Delsarte–Yudin bounds for 60 quaternionic lines on ℍP² with the long-range repulsion −r

N = 60 lines in quaternionic 3-space act as classical particles. Unit vectors x and y have the distance r = √(1 − |⟨x,y⟩|²). The energy E sums −r over all 1770 pairs, and E₀ is its minimum.

Bounds are rounded outwards (lower ones down, upper ones up). Gaps come from the printed bounds.

With t = |⟨x,y⟩|², a pair has f(t) = −(1 − t)^(1/2). The zonal polynomials of ℍP² are P₁ = (3t − 1)/2, P₂ = (28t² − 21t + 3)/10, P₃ = (30t³ − 36t² + 12t − 1)/5, P₄ = (99t⁴ − 165t³ + 90t² − 18t + 1)/7, … By the addition theorem, each structure factor S_k = 1 + (1/30) Σ_pairs P_k(t) is a sum of squares. For h = Σ c_k P_k,
E = 1800 c₀ − 30 h(1) + Σ_pairs (f − h) + 30 Σ_(k≥1) c_k S_k,
so E₀ ≥ 1800 c₀ − 30 h(1) if h ≤ f and c₁, c₂, … ≥ 0.

Where should h touch f? The uniform moments are ⟨t^j⟩ = 1/3, 1/7, 1/14, 5/126, … If S₁ to S_m vanished, a particle's 59 partners would have Σ t^j = 60⟨t^j⟩ − 1 = 19, 53/7, 23/7, 29/21, … up to j = m. Rule m, the Gauss or Radau quadrature for these sums, puts w partners at each root t of a polynomial. As f's derivatives are nonnegative, its Hermite interpolant there is an h ≤ f. Each has c_k ≥ 0, and proves E₀ ≥ 30 Σ w f. The last column is the rule's own 1 + Σ w P_(m+1)(t), which no real configuration can make negative. All entries are calculated from the unrounded t and w.
m | polynomial | t (w) | f(t) | lower bound | S_(m+1)
1 | 59t − 19 | 0.322 (59) | −0.8234 | −1457.40 | −4.1
2 | t(133t − 53) | 0 (11.32), 0.398 (47.68) | −1.000, −0.7756 | −1448.98 | −1.6
3 | 84t² − 49t + 5 | 0.132 (23.9), 0.451 (35.1) | −0.9318, −0.7406 | −1447.9011 | 1.2
At m = 4, the rule has a root outside (0, 1). Rule 3 has S₅ = 1.7, S₆ = 0.50, S₇ = 0.90, S₈ = 1.2, S₉ = 0.94, and nothing negative up to k = 16, so by duality those degrees add nothing.

For an explicit h of degree 3, round the nodes to 0.15, 0.15, 0.45, 0.45 (doubled where h is tangent). Calculated unrounded and shown to 7 decimals, f's divided differences are
order 0: −0.9219544, −0.9219544, −0.7416198, −0.7416198
order 1: 0.5423261, 0.6011153, 0.6741999
order 2: 0.1959639, 0.2436151
order 3: 0.1588373
h = −0.9219544 + 0.5423261(t − 0.15) + 0.1959639(t − 0.15)² + 0.1588373(t − 0.15)²(t − 0.45)
= −1.0005024 + 0.5085538t + 0.0768359t² + 0.1588373t³
= −0.8086624 + 0.4303996 P₁ + 0.0955145 P₂ + 0.0264729 P₃.
Here f − h = (t − 0.15)²(t − 0.45)² f⁽⁴⁾(ξ)/24 ≥ 0, h(1) = −0.256275 and E₀ ≥ −1447.905.

The best of 457 numerical descents has, numerically, 60 inequivalent sites, with t from 0.008 to 0.566. Its verified energy gives −1447.9011 ≤ E₀ ≤ −1447.8086. Random positions average −1430.30, so the correlation energy (the amount that the upper bound saves) is 17.51. Relative to the correlation energy, the gap is 55% at degree 1, 6.7% at 2 and 0.53% at 3.

Of the remaining gap of 0.0925, Σ (f − h) supplies 86.9% (all shares are uncertified, and from unrounded values). Here the trial's pairs are assigned to the relaxed optimum's nearest shell in t:
r | partners, relaxed | partners, trial | share of gap
0.741 | 35.1 | 35.33 | 51.7%
0.932 | 23.9 | 23.67 | 35.2%
The S_k supply 13.1%. Forbidding P_k at degree 3 adds the last column to the relative gap. A 0 means zero within the solvers' tolerance.
k | c_k | relaxed S_k | trial S_k | share of gap | loss
1 | 0.430 | 0 | 3.5×10⁻⁷ | under 0.1% | 1300%
2 | 0.0953 | 0 | 0.00021 | 0.6% | 54%
3 | 0.0258 | 0 | 0.015 | 12.5% | 6.1%

No slack term can exceed the gap, so a ground state has every r ≥ 0.21 (by interval bounds on the last f − h; the trial's least is 0.659) and S₁ ≤ 0.0925/(30c₁) ≤ 0.0072.